The transverse-field Ising model on a polyhedron of 10 triangles and 1 quadrilateral, at Γ = 0.5

With Pauli matrices on 8 sites, H = C − Γ Σ Xᵢ and C = Σ J ZᵢZⱼ over 17 bonds:
J = 2 on 2–3, 3–4, 4–6, 5–6
J = 1 on 1–2, 2–8, 3–6, 5–7, 5–8
J = −1 on 1–3, 1–8, 2–4, 3–8, 4–5, 6–7, 6–8, 7–8
Bound the lowest energy E₀.

Bounds are rounded outwards (lower ones down, upper ones up), and the values g(b) are rounded down before they are summed. Errors come from the printed bounds.

C is least, −19, in 2 configurations, such as {2,4,5} down, which frustrates 3–6. So −19 − 8×0.5 = −23 ≤ E₀ ≤ −19. Give each site half of its bonds' energy, of size at most ½Σ|J|. Xᵢ anticommutes with that, so E₀ ≥ −2×√(0.5² + 1.5²) − 2×√(0.5² + 2.5²) − 2×√(0.5² + 3²) − 2×√(0.5² + 3.5²) ≥ −21.416. That ignores frustration. Sharing out only 0.4C, and bounding the rest by C's minimum, E₀ ≥ −0.6×19 − 2×√(0.5² + 0.6²) − 2×√(0.5² + 1²) − 2×√(0.5² + 1.2²) − 2×√(0.5² + 1.4²) ≥ −20.772.

No off-diagonal element is positive, so E₀ ≥ min Hψ/ψ over configurations, for any ψ > 0 (Barta). Take ψ = r^(C/2) with r = 0.65. If flipping site i raises C by 2bᵢ, then Hψ/ψ = Σ g(bᵢ) with g(b) = −b/2 − 0.5×0.65ᵇ, which is at least −3.525 at b = 7, −3.038 at 6, −2.559 at 5, −2.09 at 4, −1.638 at 3, −1.212 at 2, −0.825 at 1, −0.5 at 0, −0.27 at −1, −0.184 at −2, −0.321 at −3, −0.802 at −4, −1.81 at −5, −3.63 at −6, −6.7 at −7. The worst configuration at each value of C:
C | configurations | down spins of the worst | Hψ/ψ
−19 | 2 | {2,4,5} | 2g(6) + 4g(5) + 2g(3) ≥ −19.588
−13 | 4 | {1,2,4,5} | g(6) + 2g(5) + g(4) + 3g(3) + g(−3) ≥ −15.481
−9 | 16 | {2,3,4,5} | g(7) + g(5) + g(4) + g(3) + g(2) + 2g(1) + g(−5) ≥ −14.484
−7 | 22 | {2,5} | g(6) + 4g(3) + 2g(1) + g(−6) ≥ −14.87
−5 | 8 | {1,3,6} | g(6) + 2g(3) + 3g(1) + g(−1) + g(−4) ≥ −9.861
−3 | 30 | {1,2,4,5,6} | g(5) + g(3) + 2g(2) + 2g(1) + g(−3) + g(−5) ≥ −10.402
−1 | 40 | {1,2,5} | g(4) + 2g(3) + 2g(1) + g(−1) + g(−3) + g(−6) ≥ −11.237
1 | 32 | {2,3,4} | g(3) + g(2) + 3g(1) + g(0) + 2g(−5) ≥ −9.445
3 | 36 | {1,2,3,4} | g(3) + g(1) + 2g(0) + 2g(−1) + g(−3) + g(−5) ≥ −6.134
5 | 32 | {2…6} | g(2) + 4g(1) + g(−2) + 2g(−7) ≥ −18.096
7 | 24 | {1…6} | 2g(1) + g(0) + 2g(−1) + g(−2) + g(−5) + g(−7) ≥ −11.384
9 | 10 | {3,4,6} | 4g(−1) + g(−2) + 2g(−3) + g(−6) ≥ −5.536
So Barta's bound is E₀ ≥ −19.588.

The eigenvector certifies −19.224983 ≤ E₀ ≤ −19.224982. It has mean X ≈ 0.11, and weight ≈ 0.97 on the 2 minima of C. Optimized Barta and Rayleigh bounds, with sizes counted after symmetry, and errors from that upper end relative to the 0.224982 that it gains below −19:
  log ψ ∝ C (1 parameter): −19.559 (148%) and −19.145 (36%)
  a weight per bond (9 parameters): −19.242 (7.6%) and −19.200 (11%)
  + ZᵢZⱼ at distance 2 (16 parameters): −19.2305 (2.5%) and −19.2187 (2.8%)
  + any function of each bᵢ (32 parameters, 0.1 s): −19.225044 (0.028%) and −19.224940 (0.019%)
Minimizing ⟨H⟩ subject only to ⟨O†O⟩ ≥ 0 needs no enumeration. It gives −19.267 (19%; 53 moments) with O spanned by 1 and single Paulis, −19.267 (19%; 137 moments) with bond ZZ too and −19.22514 (0.070%; 895 moments, 0.6 s) with all bond strings.

The two simple lower bounds at other fields, each retuned, with wC shared out among the sites and the rest bounded by C's minimum:
Γ | w | anticommutation ≥ | r | Barta ≥ | E₀ ≤
0.25 | 0.2 | −19.89 | 0.58 | −19.19 | −19.05
1 | 0.8 | −22.55 | 0.718 | −20.78 | −19.90
3 | 1 | −32.23 | 0.85 | −30.28 | −27.66
10 | 1 | −82.91 | 0.9499 | −81.77 | −80.79